Band bottom of a base-centred orthorhombic array of dots and antidots with space group Cmce

A particle in the infinite continuum has H = −∇²/(4π²) + V. The cell is spanned by perpendicular vectors of lengths 1, 1.25 and 1.5, with the extra translation (1/2, 1/2, 0). With centres in fractional coordinates, V = 6 in balls of radius 0.17 centred at (0, 0.2, 0.3), (0, 0.3, 0.8), (0, 0.7, 0.2) and (0, 0.8, 0.7); V = −6 in balls of radius 0.13 centred at (1/4, 0, 0), (1/4, 0, 1/2), (1/4, 1/2, 0) and (1/4, 1/2, 1/2); and V = 0 elsewhere. Bound its least energy E₀.

Bounds are rounded outwards (lower ones down, upper ones up), and each term in a sum's upper bound is rounded up. Percentage widths come from the printed numbers.

The balls fill f = 8×(4π/3)×0.17³/1.875 ≈ 0.087806 and 8×(4π/3)×0.13³/1.875 ≈ 0.039265 of the cell. So ⟨V⟩ ≈ 0.291, its variance is σ² ≈ 4.4897, and −6 ≤ E₀ ≤ 0.30. Wave vectors are listed in the reciprocal basis, so exp(2πi G·r) is periodic for integers G = (h, j, l) with h + j even, and |G|² = h² + 0.64j² + (4/9)l². The ground state is periodic, and every wave but the constant has kinetic energy t = |G|² ≥ 4/9. Temple's bound fails, since 4/9 − 6 doesn't exceed ⟨V⟩. Capping all those t at 4/9 lowers H to 4/9 + V minus 4/9 times the projector on the constant. So E is a lower bound if 4/9 + V − E is positive, with harmonic mean at least 4/9. At E = −5.58 that mean is 1/(0.087806/(4/9 + 11.58) + 0.039265/(4/9 − 0.42) + 0.872929/(4/9 + 5.58)) ≈ 0.569.

The Fourier coefficients are V(G) = Σ V f F S, where F = 3(sin x − x cos x)/x³ at x = 2π|G| × radius, and S is the mean of exp(−2πi G·r) over the centres. Let w sum |V(G)|² over a set of equivalent G, so that by Parseval the w total σ². Among the first shells, it vanishes for (0, 0, 1), (1, 1, 0) and (0, 0, 3). Off the constant, H ≥ t − 6, so by the Schur complement any E below −50/9 with Σ w/(t − 6 − E) ≤ ⟨V⟩ − E is a lower bound. Try E = −5.56, with F and w calculated from unrounded values:

G | count | t | x | F | S | w | w/(t − 0.44) ≤
(0, 0, 2) | 2 | 16/9 | 1.42, 1.09 | 0.811, 0.886 | −0.809, 1 | 0.6152 | 0.460
(1, 1, 1) | 8 | 469/225 | 1.54, 1.18 | 0.782, 0.868 | −0.095, 0 | 0.0124 | 0.008
(0, 2, 0) | 2 | 2.56 | 1.71, 1.31 | 0.737, 0.839 | −0.809, 1 | 0.5238 | 0.248
(0, 2, 1) | 4 | 676/225 | 1.85, 1.42 | 0.697, 0.813 | −0.559, 0 | 0.168 | 0.066
(1, 1, 2) | 8 | 769/225 | 1.97, 1.51 | 0.661, 0.790 | 0.559, 0 | 0.3028 | 0.102
(2, 0, 0) | 2 | 4 | 2.14, 1.63 | 0.612, 0.757 | 1, −1 | 0.5017 | 0.141

The remaining 2.3658, or 53% of σ², has t ≥ 976/225 and adds at most 0.607. The total, 1.632, is under ⟨V⟩ − E ≥ 5.851, so E₀ ≥ −5.56, which beats −5.58.

Now keep all waves below t = Λ, and write [g] for a function's matrix in them. Schur's bound subtracts ([V²] − [V]²)/(Λ − 6 − E) from [V]. Capping the kinetic energy at Λ replaces [V] by [1/(Λ + V − E)]⁻¹ − Λ + E, since a positive g is at least [1/g]⁻¹. Either way, E is a lower bound if t plus that matrix has no eigenvalue below E.

waves | Λ | Ritz (upper) | Schur | capped | width/(⟨V⟩ − E₀) | time
1 | 4/9 | 0.30 | −6.25 | −5.58 | 536% | 5 ms
17 | 2.56 | −0.01 | −4.69 | −3.67 | 334% | 8 ms
43 | 5.64 | −0.32 | −2.85 | −1.87 | 141% | 10 ms
157 | 11.4 | −0.63 | −1.34 | −1.07 | 40% | 38 ms
399 | 21.9 | −0.78 | −0.92 | −0.90 | 11% | 0.2 s
983 | 40.3 | −0.806 | −0.852 | −0.849 | 3.9% | 2.5 s

So −0.849 ≤ E₀ ≤ −0.806. The table's percentages take ⟨V⟩ − E₀ as 1.097. From 157 waves on, the width falls about as Λ^−1.8. The Ritz state has kinetic energy 1.5, and 0.41% and 39% of its weight in the two sets of balls, which fill 8.8% and 3.9%.

Second-order perturbation theory has Σw/t ≈ 0.346 + 0.006 + 0.205 + 0.056 + 0.089 + 0.125, plus at most 0.546. Its energy, in [−1.09, −0.53], isn't placed on either side of E₀ by these bounds.

At other strengths:

V scaled by | ⟨V⟩ | capped, one wave | E₀ from 399 waves
−1 | −0.29 | −5.60 | [−2.086, −1.993]
0.25 | 0.07 | −1.08 | [0.013, 0.016]
1 | 0.29 | −5.58 | [−0.90, −0.78]
4 | 1.16 | −23.58 | [−15.7, −14.0]